Ranking seven arrangements of BeLiH⁶⁺ at R = 1 bohr

Two electrons move in the continuum around fixed charges Z = 4, 3 and 1. In atomic units Ĥ is the sum of h = −∇²/2 − ΣZ/r for each electron and the Coulomb energies among the electrons and among the centres. With R = 1, the shapes are:
(a) Be, H and Li lie on a line in that order, with spacings R and 3R/2 (C∞v)
(b) Be, Li and H lie on a line in that order, with spacings R and 3R/2 (C∞v)
(c) H, Li and Be lie on a line in that order, with spacings R and 2R (C∞v)
(d) H, Be and Li lie on a line in that order, with spacings R and 2R (C∞v)
(e) Li, H and Be lie on a line in that order, with spacings R and 2R (C∞v)
(f) Li, Be and H lie on a line in that order, with spacings R and 2R (C∞v)
(g) Be, H and Li lie on a line in that order, with spacings R and 2R (C∞v)
How are their lowest singlets and triplets ordered?

Bounds are rounded outwards (lower ones down, upper ones up). Widths come from the printed bounds.

Each shape's own Coulomb energy, and certified bounds on its lowest one-electron levels, are:

shape | centres' energy | lower bounds on the levels of h
(a) | 4/1 + 3/1.5 + 12/2.5 = 10.8 | 1σ −10.223, 2σ −6.820, 3σ −5.109
(b) | 12/1 + 3/1.5 + 4/2.5 = 15.6 | 1σ −11.586, 2σ −8.675, 1π −5.002
(c) | 3/1 + 12/2 + 4/3 ≈ 10.333 | 1σ −9.843, 2σ −7.508, 3σ −4.392
(d) | 4/1 + 12/2 + 3/3 = 11 | 1σ −10.504, 2σ −6.874, 3σ −4.620
(e) | 3/1 + 4/2 + 12/3 = 9 | 1σ −9.511, 2σ −6.901, 3σ −4.414
(f) | 12/1 + 4/2 + 3/3 = 15 | 1σ −11.642, 2σ −8.408, 1π −4.958
(g) | 4/1 + 3/2 + 12/3 = 9.5 | 1σ −10.026, 2σ −6.357, 3σ −4.793

The electrons' repulsion is positive, so filling those levels gives a lower bound, called bare. Bazley's bound restores part of the repulsion, by the Cauchy–Schwarz inequality 1/r₁₂ ≥ (Q r₁₂ Q)⁻¹ on a set Q of orbital pairs. Correlated Gaussians give the upper bound. If that lies below Bazley's bound ρ on the next level of the same symmetry (or a later one, if several are treated together), their residual, weighted by the inverse kinetic energy, gives a third lower bound (Temple and Lehmann). The lowest singlet has no node and so is totally symmetric, while for other spins the lower bounds are taken over every symmetry and Gaussians are tried in the likeliest. The leading configurations' weights are uncertified. Energies below include the centres' own, unrounded. Each enclosure's width is divided by the difference between the table's highest and lowest upper bounds, and braces group overlapping enclosures.

singlet | lowest found | bare | Bazley | best enclosure | width
(a) | ¹Σ⁺ (1σ)² 98% | −9.646 | −7.527 | [−7.3181207, −7.3181033] | 0.00064%
(b) | ¹Σ⁺ (1σ)² 94% | −7.572 | −5.646 | [−5.4827733, −5.4827202] | 0.0020%
(c) | ¹Σ⁺ (1σ)² 96% | −9.353 | −7.249 | [−7.0212821, −7.0211819] | 0.0037%
(d) | ¹Σ⁺ (1σ)² 98% | −10.008 | −7.880 | [−7.6618318, −7.6618064] | 0.00093%
(e) | ¹Σ⁺ (1σ)² 98% | −10.022 | −7.901 | [−7.665811, −7.665683] | 0.0047%
(f) | ¹Σ⁺ (1σ)² 95% | −8.284 | −6.303 | [−6.1293423, −6.1293051] | 0.0014%
(g) | ¹Σ⁺ (1σ)² 98% | −10.552 | −8.435 | [−8.2032621, −8.2031863] | 0.0028%

So (g) < (e) < (d) < (a) < (c) < (f) < (b), with (g) the lowest of these by at least 0.5373753. Of 21 comparisons with the upper bounds, the bare bounds settle 3, Bazley's 20 and the best 21. Without the centres' energy the order is (f) < (b) < (d) < (a) < (g) < (c) < (e).

triplet | lowest found | bare | Bazley | best enclosure | width
(a) | ³Σ⁺ 1σ 2σ over 99% | −6.243 | −5.822 | [−5.8159431, −5.8159070] | 0.0011%
(b) | ³Σ⁺ 1σ 2σ over 99% | −4.661 | −3.677 | [−3.6573216, −3.6572845] | 0.0011%
(c) | ³Σ⁺ 1σ 2σ over 99% | −7.018 | −6.515 | [−6.5041244, −6.5041030] | 0.00063%
(d) | ³Σ⁺ 1σ 2σ over 99% | −6.378 | −5.865 | [−5.8581821, −5.8581547] | 0.00081%
(e) | ³Σ⁺ 1σ 2σ over 99% | −7.412 | −7.067 | [−7.0486469, −7.0486301] | 0.00050%
(f) | ³Σ⁺ 1σ 2σ over 99% | −5.050 | −4.056 | [−4.0389140, −4.0388821] | 0.00094%
(g) | ³Σ⁺ 1σ 2σ over 99% | −6.883 | −6.542 | [−6.5257824, −6.5257557] | 0.00079%

So (e) < (g) < (c) < (d) < (a) < (f) < (b), with (e) the lowest of these by at least 0.5228477. Of 21 comparisons with the upper bounds, the bare bounds settle 18, Bazley's 21 and the best 21. Without the centres' energy the order is (b) < (f) < (d) < (c) < (a) < (e) < (g).